Temple and Schur bounds for Fe₃ as a triangle

All 3 sites are Fe³⁺ (s = 5/2). H = Σ J Sᵢ·Sⱼ over 3 bonds (model values, cm⁻¹):
J = 60 on 1–2
J = 50 on 2–3
J = 40 on 1–3
Bound E(S), the lowest energy of total spin S, and find the ground state's spin.

Bounds are rounded outwards (lower ones down, upper ones up), and the squared elements w and the terms of Schur's sum are rounded up. Errors and differences come from the printed numbers.

With S(…) summing spins, H is H₀ = 40 S₁·S₃ + 50 S(1,3)·S₂ plus V = 10 S₁·S₂. If S(1,3) has spin a, H₀ has Kambe's levels ε = −5 a(a+1) + 25 S(S+1) − 568.75. Also 10 S₁·S₂ ≥ −10×(5/2)×(5/2 + 1) = −87.5.

By Weyl, a sector's nth level is at least its nth ε − 87.5; ρ is this bound for n = 2. Its first Kambe state has ⟨H⟩ = η ≥ E, where each bond of V adds J × projection factors × the dot product of the groups it joins. V's squared elements w to other states follow from 6j symbols, and only nonzero ones are listed. Temple gives E ≥ η − Σw/(ρ − η) if η < ρ. The Schur complement gives E ≥ L if L < ρ and Σ w/(ε − 87.5 − L) ≤ η − L.

S = 3/2, 4 multiplets: a = 4 at ε = −575, 3 at −535, 2 at −505, 1 at −485.
  η = −575 + 10×(1/2)×(−25/2) = −637.5, and ρ = −622.5.
  To a = 3 at −535: w = 10²×75/28 < 267.9
  Temple: E ≥ −637.5 − 267.9/15 ≥ −655.36.
  Schur: L = −648.01 works, as 267.9/25.51 ≤ 10.502 ≤ 10.51.

S = 1/2, 2 multiplets: a = 3 at ε = −610, 2 at −580.
  η = −610 + 10×(1/2)×(−10) = −660, and ρ = −667.5.
  To a = 2 at −580: w = 10²×27/16 = 168.75
  Temple fails, as η ≥ ρ.
  Schur: L = −677.28 works, as 168.75/9.78 ≤ 17.255 ≤ 17.28.

Diagonalization certifies −642.071 ≤ E(3/2) ≤ −642.070. Errors from that upper end, relative to η − E ≈ −637.5 + 642.07 = 4.57, with Schur and Ritz keeping the lowest Kambe states exactly:
  Weyl: ≥ −662.5 (447%)
  Temple: ≥ −655.36 (291%)
  1 state: ≥ −648.01 (130%), ≤ −637.5 (100%)
  2 states: ≥ −642.58 (11%), ≤ −641.67 (8.8%)
  3 states: ≥ −642.097 (0.59%), ≤ −642.046 (0.53%)
Second-order perturbation theory, −637.5 − 267.9/40 ≈ −644.20, is too low by 47% of η − E.

For other spins Weyl gives E(5/2) ≥ −587.5 from a = 5, E(7/2) ≥ −412.5 from a = 5, E(9/2) ≥ −187.5 from a = 5, and no less for the rest. So S = 1/2 is lowest, by between −642.071 + 660 = 17.929 and −642.07 + 677.28 = 35.21 cm⁻¹.